Glauber dynamics of the Blume–Capel model on the honeycomb bilayer

Every site of the honeycomb bilayer (each site has 3 in-plane bonds and 1 interlayer bond) has a spin +, 0 or −. A configuration's weight has a factor 4/5 per in-plane bond that is ++ or −− (its inverse if +−), 3/5 per interlayer bond that is ++ or −− (its inverse if +−) and 2 per nonzero spin. At rate 1 each site is redrawn given the rest. Bound the generator's least nonzero decay rate Δ, for all large periodic systems whose sides are multiples of 6 cells.

All bounds and ranges are rounded outwards (lower limits down, upper ones up). The percentage width comes from the printed bounds.

Dobrushin's bound. A one-site difference between two coupled copies heals at rate 1. It spreads to a neighbour no faster than its influence, the total variation by which it changes that neighbour's law. So Δ ≥ 1 − Σ influence. Throughout, outside neighbours are treated as independent, even if shared or adjacent, which only adds cases. A site's law, as one neighbour (the partner) changes, with one row for each value of its odds, up to symmetry:
other neighbours | odds +:0:− without the partner | odds if the partner is +, 0, − | influence (decimals rounded up)
in-plane bond:
in-plane +−, interlayer 0 | 2:1:2 | 16:10:25, 2:1:2, 25:10:16 | 3/17
in-plane +−, interlayer + | 18:15:50 | 144:150:625, 18:15:50, 9:6:16 | 0.1640
in-plane +0, interlayer − | 16:6:9 | 256:120:225, 16:6:9, 50:15:18 | 0.1765
in-plane +0, interlayer 0 | 16:10:25 | 256:200:625, 16:10:25, 2:1:2 | 963/5405
in-plane +0, interlayer + | 144:150:625 | 2304:3000:15625, 144:150:625, 18:15:50 | 0.1442
in-plane ++, interlayer − | 256:120:225 | 4096:2400:5625, 256:120:225, 16:6:9 | 0.1783
in-plane ++, interlayer 0 | 256:200:625 | 4096:4000:15625, 256:200:625, 16:10:25 | 0.1686
in-plane ++, interlayer + | 2304:3000:15625 | 36864:60000:390625, 2304:3000:15625, 144:150:625 | 0.1213
interlayer bond:
in-plane +0− | 2:1:2 | 18:15:50, 2:1:2, 50:15:18 | 32/83
in-plane ++− | 16:10:25 | 144:150:625, 16:10:25, 16:6:9 | 0.3898
in-plane ++0 | 256:200:625 | 2304:3000:15625, 256:200:625, 256:120:225 | 0.3722
in-plane +++ | 4096:4000:15625 | 36864:60000:390625, 4096:4000:15625, 4096:2400:5625 | 0.3373
With the largest influences rounded up, 1 − (3·0.1783 + 1·0.3898) gives Δ ≥ 0.0753.

Pairs. Minus the generator is a sum H of projectors hₓ = 1 − (conditional average over site x), which commute unless adjacent, so H² ≥ H + Σ{h,h′} over bonds. Also {h,h′} ≥ −c(h + h′), with c the two sites' maximal correlation given the rest. The largest distinct values:
bond | their odds without each other | joint weights | c²
in-plane | 256:120:225, 256:120:225 | [[65536,38400,90000], [38400,18000,33750], [90000,33750,50625]] | 0.0310
in-plane | 256:120:225, 2:1:2 | [[4096,2560,6400], [2400,1200,2400], [5625,2250,3600]] | 0.0311
in-plane | 256:120:225, 225:120:256 | [[36864,24576,65536], [21600,11520,24576], [50625,21600,36864]] | 0.0310
in-plane | 2:1:2, 2:1:2 | [[16,10,25], [10,5,10], [25,10,16]] | 9/289
interlayer | 16:10:25, 16:10:25 | [[2304,2400,10000], [2400,1500,3750], [10000,3750,5625]] | 0.141
interlayer | 16:10:25, 2:1:2 | [[288,240,800], [300,150,300], [1250,375,450]] | 0.144
interlayer | 16:10:25, 25:10:16 | [[144,96,256], [150,60,96], [625,150,144]] | 0.139
interlayer | 2:1:2, 2:1:2 | [[36,30,100], [30,15,30], [100,30,36]] | 1024/6889
So c ≤ 3/17 on in-plane bonds and 32/83 on interlayer bonds. Then 1 − (3·3/17 + 1·32/83) gives Δ ≥ 0.0850.

The coefficient of h may depend on the other sites, which h leaves alone. An exact check shows {h,h′} + ah + a′h′ ≥ 0 with these a, listed by the site's odds without its partner, for partner +, 0, −:
in-plane bond: 2304:3000:15625 → 0.127, 0.097, 0.102; 15625:3000:2304 → 0.102, 0.097, 0.127; 256:200:625 → 0.185, 0.164, 0.145; 625:150:144 → 0.124, 0.127, 0.147; 625:200:256 → 0.145, 0.164, 0.185; 256:120:225 → 0.185, 0.173, 0.173; 144:150:625 → 0.147, 0.127, 0.124; 225:120:256 → 0.173, 0.173, 0.185; 16:10:25 → 0.175, 0.161, 0.173; 18:15:50 → 0.151, 0.142, 0.153; 50:15:18 → 0.153, 0.142, 0.151; 25:10:16 → 0.173, 0.161, 0.175; 16:6:9 → 0.171, 0.163, 0.167; 2:1:2 → 0.178, 0.173, 0.178; 9:6:16 → 0.167, 0.163, 0.171
interlayer bond: 4096:4000:15625 → 0.458, 0.282, 0.284; 15625:4000:4096 → 0.284, 0.282, 0.458; 256:200:625 → 0.446, 0.324, 0.323; 625:200:256 → 0.323, 0.324, 0.446; 16:10:25 → 0.434, 0.337, 0.359; 25:10:16 → 0.359, 0.337, 0.434; 2:1:2 → 0.405, 0.318, 0.405
Over its bonds, a site's a add up, for example, to 0.102 + 2·0.151 + 0.434 = 0.838 amid in-plane ++−, interlayer +; 0.173 + 2·0.153 + 0.359 = 0.838 amid in-plane ++−, interlayer −; 0.124 + 0.142 + 0.167 + 0.405 = 0.838 amid in-plane +0−, interlayer +; 0.173 + 0.173 + 0.173 + 0.318 = 0.837 amid in-plane +0−, interlayer 0; 0.124 + 0.142 + 0.167 + 0.405 = 0.838 amid in-plane +0−, interlayer −; 0.173 + 2·0.153 + 0.359 = 0.838 amid in-plane +−−, interlayer +; 0.102 + 2·0.151 + 0.434 = 0.838 amid in-plane +−−, interlayer −; 3·0.185 + 0.284 = 0.839 amid in-plane −−−, interlayer +. The largest possible sum is 0.839, so Δ ≥ 0.161.

Clusters. A semidefinite program shares the products in H² among the bonds and the connected sets of k sites, so that each set's Σb{h,h′} + Σah is ≥ 0 for every boundary. Then Δ ≥ 1 − Σa, summed over the sets that contain a site.
k | shapes | boundary cases | Δ ≥ (each a constant) | Δ ≥ (each a depends on the neighbours) | unknowns in the latter | seconds
2 | 2 | 148 | 0.0850 | 0.164 | 66 | 0.3
3 | 2 | 1753 | 0.124 | 0.178 | 281 | 72
Without the positive products of non-neighbours, k = 3 gives 0.174.

Upper bound. Δ ≤ ⟨H²⟩/⟨H⟩ for any test function. Take Σεₓuₓ, with u = 1, 0, −1 on +, 0, − and ε alternating in sign. With dₓ = hₓuₓ, the ratio is 1 + 2Σ_bonds Re(ε*ε′)⟨dd′⟩/Σ_sites |ε|²⟨d²⟩. Each average lies between its extremes over all boundary conditions of a surrounding patch:
patch | ⟨d²⟩ | ⟨dd′⟩ in-plane | ⟨dd′⟩ interlayer | Δ ≤
8 sites (0.1 s) | 0.579 to 0.64 | 0.072 to 0.102 | 0.198 to 0.232 | 0.354
10 sites (0.2 s) | 0.585 to 0.64 | 0.0778 to 0.0966 | 0.202 to 0.232 | 0.320
Per cell, the last is 1 + (−12·0.0778 − 4·0.202)/(4·0.64). So 0.178 ≤ Δ ≤ 0.320, a width of 44% of the upper bound.